A bound from hypervirial identities for a quadratic-plus-sextic potential on the line

(a) A particle on the line has H = −d²/dx² + V with V = x⁶/2 − 2x² (ħ²/2m = 1). E₀ is its lowest energy. Bound E₀ from below using only the relations between the moments of an eigenstate.
(b) As in (a), with V = x⁶ − 2x².
(c) As in (a), with V = 2x⁶ − 2x².

Bounds are rounded outwards (lower ones down, upper ones up). Gaps and percentages come from the rounded numbers as printed.

(a) The ground state has no node, so work among even states. By symmetry all formulas are written for x > 0.

In an eigenstate the commutator of H with xⁿ⁺¹ d/dx averages to zero. Eliminating ψ′² by the equation of motion leaves E⟨xⁿ⟩ = ⟨xⁿV + xⁿ⁺¹V′/(2n + 2)⟩ − (n(n − 1)/4)⟨xⁿ⁻²⟩. A combination of these reads E⟨w⟩ = ⟨wU⟩, and if its weight w(x) is positive then E ≥ inf U.

Here
  n = 0: E = ⟨2x⁶ − 4x²⟩
  n = 2: E⟨x²⟩ = ⟨x⁸ − 8x⁴/3 − 1/2⟩
  n = 4: E⟨x⁴⟩ = ⟨4x¹⁰/5 − 12x⁶/5 − 3x²⟩
  n = 6: E⟨x⁶⟩ = ⟨5x¹²/7 − 16x⁸/7 − 15x⁴/2⟩
The weight w = x⁶ − 11x⁴/3 + 8x²/3 + 5/3 = (x² − 2)²(x² + 1/3) + 1/3 gives wU = 5x¹²/7 − 44x¹⁰/15 + 8x⁸/21 + 182x⁶/15 − 263x⁴/18 + 13x²/3 − 4/3, and
  (3x⁶ − 11x⁴ + 8x² + 5)(U + 13/15) = 15x¹²/7 − 44x¹⁰/5 + 8x⁸/7 + 39x⁶ − 1601x⁴/30 + 299x²/15 + 1/3 = x²(x² − 7/8)²[(x² − 2)²(15x²/7 + 353/140) + (x² − 4)² + 401x²/2240 + 1989/4480] + (2551/12288)(x² − 1)² + 301x²/8192 + 515/4096 ≥ 0
so E₀ ≥ −13/15 > −0.867.

Upper bound. The mean energy of any trial state is at least E₀. The state ψ = e^(−ax²/2) has ⟨xⁿ⁺²⟩/⟨xⁿ⟩ = (n + 1)/(2a), and kinetic energy a/2. So ⟨H⟩ = a/2 + 15/(16a³) − 1/a, which has a minimum near a = 1.25, and a = 3/2 gives E₀ ≤ 3/4 + 5/18 − 2/3 = 13/36 < 0.362.

A more flexible state does better. Take ψ = (1 + x²)φ with φ = e^(−x²), so that ψ′/φ = −2x³. Averaging over the normalized φ², ⟨xⁿ⁺²⟩/⟨xⁿ⟩ = (n + 1)/4, so ⟨x²⟩ = 1/4, ⟨x⁴⟩ = 3/16, ⟨x⁶⟩ = 15/64, ⟨x⁸⟩ = 105/256 and ⟨x¹⁰⟩ = 945/1024. Then
  norm = ⟨x⁴ + 2x² + 1⟩ = 3/16 + 1/2 + 1 = 27/16
  kinetic = ⟨4x⁶⟩ = 15/16
  potential = ⟨x¹⁰/2 + x⁸ − 3x⁶/2 − 4x⁴ − 2x²⟩ = 945/2048 + 105/256 − 45/128 − 3/4 − 1/2 = −1495/2048
and E₀ ≤ (15/16 − 1495/2048)/(27/16) = 425/3456 < 0.123.

So −0.867 ≤ E₀ ≤ 0.123, a gap of 61% of the zero-point energy (1.61). Numerically (uncertified) E₀ ≈ 0.0680. On the same scale the lower bound misses it by 58%, and the upper bounds 0.362 and 0.123 by 18% and 3.4%.

(b) Here
  n = 0: E = ⟨4x⁶ − 4x²⟩
  n = 2: E⟨x²⟩ = ⟨2x⁸ − 8x⁴/3 − 1/2⟩
  n = 4: E⟨x⁴⟩ = ⟨8x¹⁰/5 − 12x⁶/5 − 3x²⟩
  n = 6: E⟨x⁶⟩ = ⟨10x¹²/7 − 16x⁸/7 − 15x⁴/2⟩
The weight w = x⁶ − 5x⁴/2 + 3x²/4 + 5/4 = (x² − 3/2)²(x² + 1/2) + 1/8 gives wU = 10x¹²/7 − 4x¹⁰ − 11x⁸/14 + 11x⁶ − 19x⁴/2 + 5x²/2 − 3/8, and
  (4x⁶ − 10x⁴ + 3x² + 5)(U + 1/3) = 40x¹²/7 − 16x¹⁰ − 22x⁸/7 + 136x⁶/3 − 124x⁴/3 + 11x² + 1/6 = (x² − 2/3)²[x²(x² − 8/5)²(40x²/7 + 208/21) + 22x⁴/105 + 2179x²/4200 + 3/8] + 1069x⁶/1512 + 143x⁴/504 ≥ 0
so E₀ ≥ −1/3 > −0.34.

Upper bound. The state ψ = e^(−ax²/2) has ⟨xⁿ⁺²⟩/⟨xⁿ⟩ = (n + 1)/(2a), and kinetic energy a/2. So ⟨H⟩ = a/2 + 15/(8a³) − 1/a, which has a minimum near a = 1.58, and a = 3/2 gives E₀ ≤ 3/4 + 5/9 − 2/3 = 23/36 < 0.64.

A more flexible state does better. Take ψ = (1 + 5x²/4)φ with φ = e^(−5x²/4), so that ψ′/φ = −25x³/8. Averaging over the normalized φ², ⟨xⁿ⁺²⟩/⟨xⁿ⟩ = (n + 1)/5, so ⟨x²⟩ = 1/5, ⟨x⁴⟩ = 3/25, ⟨x⁶⟩ = 3/25, ⟨x⁸⟩ = 21/125 and ⟨x¹⁰⟩ = 189/625. Then
  norm = ⟨25x⁴/16 + 5x²/2 + 1⟩ = 3/16 + 1/2 + 1 = 27/16
  kinetic = ⟨625x⁶/64⟩ = 75/64
  potential = ⟨25x¹⁰/16 + 5x⁸/2 − 17x⁶/8 − 5x⁴ − 2x²⟩ = 189/400 + 21/50 − 51/200 − 3/5 − 2/5 = −29/80
and E₀ ≤ (75/64 − 29/80)/(27/16) = 259/540 < 0.48.

So −0.34 ≤ E₀ ≤ 0.48, a gap of 54% of the zero-point energy (1.53). Numerically (uncertified) E₀ ≈ 0.440. On the same scale the lower bound misses it by 51%, and the upper bounds 0.64 and 0.48 by 13% and 2.6%.

(c) Here
  n = 0: E = ⟨8x⁶ − 4x²⟩
  n = 2: E⟨x²⟩ = ⟨4x⁸ − 8x⁴/3 − 1/2⟩
  n = 4: E⟨x⁴⟩ = ⟨16x¹⁰/5 − 12x⁶/5 − 3x²⟩
  n = 6: E⟨x⁶⟩ = ⟨20x¹²/7 − 16x⁸/7 − 15x⁴/2⟩
The weight w = x⁶ − 17x⁴/10 − x²/5 + 1 = (x² − 6/5)²(x² + 25/36) + x⁴/180 + 2x²/75 gives wU = 20x¹²/7 − 136x¹⁰/25 − 108x⁸/35 + 302x⁶/25 − 209x⁴/30 + 11x²/10 + 1/10, and
  (10x⁶ − 17x⁴ − 2x² + 10)(U − 1/10) = 200x¹²/7 − 272x¹⁰/5 − 216x⁸/7 + 599x⁶/5 − 2039x⁴/30 + 56x²/5 = x²(x² − 3/8)²[(x² − 4/3)²(200x²/7 + 4538/105) + 1359x²/280 + 2656/945] + 451x⁶/5040 + 7979x⁴/53760 ≥ 0
so E₀ ≥ 1/10 = 0.1.

Upper bound. The state ψ = e^(−ax²/2) has ⟨xⁿ⁺²⟩/⟨xⁿ⟩ = (n + 1)/(2a), and kinetic energy a/2. So ⟨H⟩ = a/2 + 15/(4a³) − 1/a, which has a minimum near a = 1.96, and a = 2 gives E₀ ≤ 1 + 15/32 − 1/2 = 31/32 < 0.969.

A more flexible state does better. Take ψ = (1 + 2x²)φ with φ = e^(−7x²/4), so that ψ′/φ = x/2 − 7x³. Averaging over the normalized φ², ⟨xⁿ⁺²⟩/⟨xⁿ⟩ = (n + 1)/7, so ⟨x²⟩ = 1/7, ⟨x⁴⟩ = 3/49, ⟨x⁶⟩ = 15/343, ⟨x⁸⟩ = 15/343 and ⟨x¹⁰⟩ = 135/2401. Then
  norm = ⟨4x⁴ + 4x² + 1⟩ = 12/49 + 4/7 + 1 = 89/49
  kinetic = ⟨49x⁶ − 7x⁴ + x²/4⟩ = 15/7 − 3/7 + 1/28 = 7/4
  potential = ⟨8x¹⁰ + 8x⁸ − 6x⁶ − 8x⁴ − 2x²⟩ = 1080/2401 + 120/343 − 90/343 − 24/49 − 2/7 = −572/2401
and E₀ ≤ (7/4 − 572/2401)/(89/49) = 14519/17444 < 0.833.

So 0.100 ≤ E₀ ≤ 0.833, a gap of 47% of the zero-point energy (1.56). Numerically (uncertified) E₀ ≈ 0.7936. On the same scale the lower bound misses it by 44%, and the upper bounds 0.969 and 0.833 by 11% and 2.5%.